Ranking 4 shapes of H₇⁶⁺

Shape I: Sites 1–7 are fixed at (0,0,0), (1,1,0), (1,1,2), (1,2,1), (2,0,0), (2,1,1) and (3,2,1), in units of 2.2/√2.
Shape II: Sites 1–7 are fixed at (0,0,1), (0,2,1), (1,0,0), (1,2,0), (2,0,1), (2,2,1) and (3,1,1), in units of 2.2/√2.
Shape III: Sites 1–7 are fixed at (0,0,2), (0,1,1), (0,2,2), (1,1,0), (1,1,2), (1,2,1) and (2,2,2), in units of 2.2/√2.
Shape IV: Sites 1–7 are fixed at (0,1,1), (1,0,1), (1,1,0), (1,2,1), (2,2,0), (2,3,1) and (3,2,1), in units of 2.2/√2.
Each site holds a proton. An electron in ℝ³ has H = −½Δ − Σ Zᵢ/rᵢ in atomic units, Zᵢ being the 7 charges and rᵢ its distances to them. How do I, II, III and IV rank by the ground energy E, and by E + U with the nuclear repulsion U?

Bounds are rounded outwards (lower ones down, upper ones up). Differences and the percentage come from the printed bounds.

First, each one's point group, its repulsion, and the upper bound from an atomic orbital exp(−Zᵢrᵢ) on the best site:
I (C₁): U = 9/2.2 + 3/√9.68 + 8/√14.52 + 1/√33.88 is in [7.326403, 7.326404]. Site 6 feels the potential 5/2.2 + 1/3.81 ≈ 2.54, and gives E ≤ −2.94.
II (Cs): U = 6/2.2 + 5/√9.68 + 6/√14.52 + 2/4.4 + 2/√24.2 is in [6.770028, 6.770029]. Site 5 feels the potential 2/2.2 + 2/3.11 + 1/3.81 + 1/4.4 ≈ 2.04, and gives E ≤ −2.49.
III (Cs): U = 12/2.2 + 3/√9.68 + 5/√14.52 + 1/4.4 is in [7.958214, 7.958215]. Site 5 feels the potential 5/2.2 + 1/3.11 ≈ 2.59, and gives E ≤ −3.00.
IV (Cs): U = 11/2.2 + 2/√9.68 + 4/√14.52 + 2/4.4 + 2/√24.2 is in [7.553655, 7.553656]. Site 4 feels the potential 4/2.2 + 2/3.11 ≈ 2.46, and gives E ≤ −2.88.

By Lieb's monotonicity theorem, E can't fall if none of the 21 distances shrinks. No matching of equal nuclei does that for any two of I, II, III and IV.

Write E = −k²/2. Relative to −½Δ + k²/2, each k/rᵢ has the eigenvalue 1/n on the nth shell of Sturmians (hydrogen orbitals with exponent k) about its site. Raising these to 1/(N+1) past shell N can only strengthen the attraction, and dropping them only weaken it, so finite matrices enclose E (Birman–Schwinger). The table has these enclosures, and how many of the 6 pairs they order.
N | I | II | III | IV | by E | by E+U | time
2 | [−4.59, −1.78] | [−4.55, −1.54] | [−4.61, −1.95] | [−4.59, −1.81] | 0 | 0 | 0.2 s
4 | [−3.29, −2.81] | [−2.99, −2.47] | [−3.45, −3.07] | [−3.29, −2.79] | 1 | 1 | 0.2 s
6 | [−3.202, −3.136] | [−2.860, −2.783] | [−3.395, −3.349] | [−3.195, −3.122] | 5 | 6 | 0.7 s
8 | [−3.190, −3.167] | [−2.844, −2.818] | [−3.385, −3.366] | [−3.182, −3.159] | 5 | 6 | 3.3 s

N = 8 leaves open I/IV in E. The ground state is invariant under its point group, and the same shells give a floor ρ under the second invariant level. So an invariant Gaussian trial function with variance σ² has Temple's E ≥ ⟨H⟩ − σ²/(ρ − ⟨H⟩).
I: 791 functions (71 s) give E ≤ ⟨H⟩ ≤ −3.1815482 and σ² ≤ 3.26×10⁻⁵; with ρ = −2.69, E(I) ≥ −3.1815482 − 3.26×10⁻⁵/0.4915482 ≥ −3.181615.
IV: 421 functions (41 s) give E ≤ ⟨H⟩ ≤ −3.1738354 and σ² ≤ 5.34×10⁻⁵; with ρ = −2.57, E(IV) ≥ −3.1738354 − 5.34×10⁻⁵/0.6038354 ≥ −3.173924.

With the best bounds above, the differences in E are I − III in [0.184, 0.204], IV − I in [0.00762, 0.00778] and II − IV in [0.329, 0.356]. So III < I < IV < II. The widest enclosure is 5.0% of the least difference between III and II, 0.522. Despite a smaller U, I binds the electron better than IV. The differences in E + U are I − II in [0.192, 0.219], IV − I in [0.23487, 0.23504] and III − IV in [0.193, 0.213]. So II < I < IV < III.